Casimir inequalities for a spin-(1, ½, 1, ½) Heisenberg strip with four sites, two pentagons and one hexagon per cell

Each cell n ∈ ℤ has spins aₙ, bₙ, cₙ and dₙ of lengths 1, ½, 1 and ½ (ħ = 1), and

H = Σₙ [aₙ·bₙ + aₙ·dₙ + bₙ·cₙ + bₙ·aₙ₊₁ + cₙ·cₙ₊₁ + dₙ·bₙ₊₁].

Bound the ground-state energy per cell, e, in exact rationals by adding angular momenta.

Bounds and percentage ranges are rounded outwards (lower ends down, upper ends up), but a fraction's decimal after ≈ is rounded to the nearest. The gap and percentages come from the printed bounds.

Averaged over n, let x = ⟨aₙ·bₙ⟩, y = ⟨aₙ·dₙ⟩, z = ⟨bₙ·cₙ⟩, u = ⟨bₙ·aₙ₊₁⟩, v = ⟨cₙ·cₙ₊₁⟩ and w = ⟨dₙ·bₙ₊₁⟩, so that e = x + y + z + u + v + w. A block here is two groups of spins, with one coupling inside each and one between them. The pairs in a group of total length A add up to [A(A + 1) − Σs(s + 1)]/2, and groups of lengths A ≥ B have a scalar product in [−B(A + 1), AB]. A block's lowest level is a linear inequality on the means, and a linear program combines these.

Single bonds give x ≥ −1, y ≥ −1, z ≥ −1, u ≥ −1, v ≥ −2 and w ≥ −3/4, so e ≥ −1 − 1 − 1 − 1 − 2 − 3/4 = −27/4 = −6.75.

Blocks of three spins:
- b₁·(a₁ + c₁) ≥ −½×(2 + 1), so x + z ≥ −3/2 (the last optimum had −2).
- b₁·(a₁ + a₂) ≥ −½×(2 + 1), so x + u ≥ −3/2 (was −2).
- d₁·(a₁ + b₂) ≥ −½×(3/2 + 1), so y + w ≥ −5/4 (was −7/4).
- b₁·(c₁ + a₂) ≥ −½×(2 + 1), so z + u ≥ −3/2 (was −2).
- c₂·(c₁ + c₃) ≥ −1×(2 + 1), so v ≥ −3/2 (was −2).
Then e = (1/2)(x + z) + (1/2)(x + u) + (y + w) + (1/2)(z + u) + v ≥ −3/4 − 3/4 − 5/4 − 3/4 − 3/2 = −5. An optimal point is x = −3/4, y = −1, z = −3/4, u = −3/4, v = −3/2, w = −1/4.

Blocks of four spins:
- b₁·(a₁ + c₁ + a₂) ≥ −½×(3 + 1), so x + z + u ≥ −2 (was −9/4).
Then e = (x + z + u) + (y + w) + v ≥ −2 − 5/4 − 3/2 = −19/4 = −4.75. An optimal point is x = −1, y = −1, z = −1/2, u = −1/2, v = −3/2, w = −1/4. Such blocks of five or six gain nothing in x, y, z, u, v and w alone.

Bring in the uncoupled p = ⟨bₙ·dₙ⟩, q = ⟨dₙ·dₙ₊₁⟩ and r = ⟨bₙ·dₙ₊₁⟩, which must cancel in the end:
- With a₂ + d₂ of length ½ or 3/2, (b₁ + b₂)·(a₂ + d₂) + a₂·d₂ is at least −1 − 1 = −2 or −5/2 + 1/2 = −2, so x + y + u + p + r ≥ −2.
- b₂·(d₁ + a₂ + c₂ + a₃) ≥ −½×(7/2 + 1), so x + z + u + w ≥ −9/4.
- c₂·(c₁ + b₂ + c₃) ≥ −1×(5/2 + 1), so z + 2v ≥ −7/2.
- With d₁ + b₂ of length 0 or 1, −2 d₂·(d₁ + b₂) + d₁·b₂ is at least 0 − 3/4 = −3/4 or −1 + 1/4 = −3/4, so w − 2p − 2q ≥ −3/4.
- With d₁ + d₂ of length 0 or 1, −2 b₁·(d₁ + d₂) + d₁·d₂ is at least 0 − 3/4 = −3/4 or −1 + 1/4 = −3/4, so −2p + q − 2r ≥ −3/4.
- b₁·d₂ ≤ ½×½, so r ≤ 1/4.
Then e = (1/2)(x + y + u + p + r) + (1/12)(x + z + u) + (5/12)(x + z + u + w) + (1/2)(y + w) + (1/2)(z + 2v) + (1/12)(w − 2p − 2q) + (1/6)(−2p + q − 2r) − (1/6)r ≥ −1 − 1/6 − 15/16 − 5/8 − 7/4 − 1/16 − 1/8 − 1/24 = −113/24 ≈ −4.7083. An optimal point is x = −3/4, y = −1, z = −7/12, u = −2/3, v = −35/24, w = −1/4, p = 1/6, q = 1/12, r = 1/4.

All two-group blocks of up to six among nine consecutive spins (ordered a₁, b₁, c₁, d₁, a₂, …), with 32 unknowns, give e ≥ −4.2667 from 24 inequalities, a separate certificate that is not printed. The uncoupled p, q and r were picked with hindsight, by trying subsets of the means in this program's certificate.

From above, take products of blocks in which two groups at full length are coupled to their least total spin. The projection theorem gives the moments, and a bond between blocks has their product. Periods of 1 and 2 cells were searched.
- Single spins, repeated every two cells: point a₁, c₁, a₂ up and b₁, d₁, b₂, c₂, d₂ down. Then x = −1/2, y = −1/2, z = (−1/2 + 1/2)/2 = 0, u = −1/2, v = −1 and w = 1/4, so e ≤ −9/4 = −2.25.
- Pairs, repeated every two cells: couple a₂ with d₂ to total spin ½, pointing up, so that ⟨a₂·d₂⟩ = −1, ⟨aᶻ₂⟩ = 2/3 and ⟨dᶻ₂⟩ = −1/6; likewise a₃ with b₂, pointing up; point c₁ up and b₁, d₁, c₂ down. Then x = (−1/3 − 1/9)/2 = −2/9, y = (−1/3 − 1)/2 = −2/3, z = (−1/2 + 1/6)/2 = −1/6, u = (−1/3 − 1)/2 = −2/3, v = −1 and w = 1/12, so e ≤ −95/36 ≈ −2.6389.
- Up to five spins, repeated every two cells: couple a₁ with b₁ + d₁ (spin 1) to a singlet, so that, for example, ⟨a₁·b₁⟩ = −1; likewise a₂ with b₂ + d₂; point c₁ up and c₂ down. Then x = −1, y = −1, z = 0, u = 0, v = −1 and w = 0, so e ≤ −3.

Numerically, locally translation-invariant density matrices on 9 spins certify e ≥ −4.040 (1 s for the best cluster tried), and a matrix-product state of bond dimension 32 certifies e ≤ −3.755 (1 s). The gap between the rational bounds −4.2667 (from all two-group blocks) and −3 is 1.27, about 34% of |e| ≈ 3.755. By the numerical bounds, the rational lower bound's own error is 17 to 41% of that gap.

The matrix-product state has x = −0.299, y = −0.950, z = −0.267, u = −0.814, v = −1.340, w = −0.087, p = 0.127, q = 0.045 and r = 0.202 (uncertified). Its excess over −113/24, which includes its own error, is the sum of each inequality's slack times its multiplier:

inequality | slack | multiplier | product
x + y + u + p + r ≥ −2 | 0.266 | 1/2 | 0.133
x + z + u ≥ −2 | 0.620 | 1/12 | 0.052
x + z + u + w ≥ −9/4 | 0.783 | 5/12 | 0.326
y + w ≥ −5/4 | 0.213 | 1/2 | 0.107
z + 2v ≥ −7/2 | 0.553 | 1/2 | 0.277
w − 2p − 2q ≥ −3/4 | 0.319 | 1/12 | 0.027
−2p + q − 2r ≥ −3/4 | 0.137 | 1/6 | 0.023
r ≤ 1/4 | 0.048 | 1/6 | 0.008

These products, from the rounded means, add up to 0.953.

With coupling J on the w bonds, e = x + y + z + u + v + Jw. Leaving out the uncoupled pairs, the inequalities above give:

J | optimal x, y, z, u, v, w | e ≥
0 to 2 | −1/2, −1, −1/2, −1, −3/2, −1/4 | −9/2 − (1/4)J
2 to 4 | −1/2, −1/2, −1/2, −1/2, −3/2, −3/4 | −7/2 − (3/4)J